Ground state of 3 logarithmic charges on the interval (−1, 1) beside 3 fixed charges

3 classical unit charges move on the interval (−1, 1), with the pair energy −ln|x − x′|. Each also has the energy U(x) = −(1/2) ln|x + 1| − ln|x| − 3 ln|x − 1|, from a charge 1/2 fixed at −1, a charge 1 fixed at 0 and a charge 3 fixed at 1. Find the lowest energy E₀, and how many charges lie on each side of 0.

Bounds, including the cost of any other n, are rounded outwards (lower ones down, upper ones up). Gaps come from the printed bounds.

With the order fixed, and the number n of charges left of 0, every term is convex, so the energy lies above its tangent plane and a stationary point is that sector's minimum. Following Stieltjes, let y = Π(x − x_i). The force on x_i from the other mobile charges is y″/(2y′), and must equal U′ = −(1/2)/(x + 1) − 1/x − 3/(x − 1). So (x³ − x)y″ + (9x² + 5x − 2)y′ vanishes at all 3 zeros of y, and is a multiple of y. The leading power fixes the factor as 33x + λ, with λ still free.

Moving 33xy to the left leaves a tridiagonal eigenvalue problem for λ:
1 ↦ −33x
x ↦ −24x² + 5x − 2
x² ↦ −13x³ + 10x² − 6x
x³ ↦ 15x³ − 12x²
The leading minors of λ minus this matrix, by the three-term recursion, are
λ
λ² − 5λ − 66
λ³ − 15λ² − 160λ + 660
λ⁴ − 30λ³ − 91λ² + 3840λ + 396

The last has 4 real roots. Each gives a y with a different n, as isolating its zeros in interval arithmetic shows, so every sector is covered. Σx and E use the unrounded zeros.
λ | Σx | zeros | n | E, at least
−10.83 | −1.987 | −0.941, −0.705, −0.341 | 3 | 2.2150
−0.103 | −1.162 | −0.924, −0.613, 0.376 | 2 | 2.084141
12.499 | −0.192 | −0.886, 0.185, 0.509 | 1 | 4.8487
28.433 | 1.033 | 0.106, 0.324, 0.603 | 0 | 11.2317
Each sector attains its E, so 2.084141 ≤ E₀ ≤ 2.084142, with n = 2. Any other n costs at least 0.13 more. For n = 2, y ≈ x³ + 1.162x² − 0.01095x − 0.2129.

Cluster bounds, for comparison. Averaging over all subsets of m charges, E is 6/(m(m − 1)) times the mean energy of a subset in the weaker field tU, with t = (m − 1)/2. The same equation gives a subset's minimum. The last column is the gap per pair, relative to the unit coupling.
m | t | best positions | minimum | factor | lower bound | gap
2 | 1/2 | −0.923, −0.399 | 0.42953 | 3 | 1.288 | 27%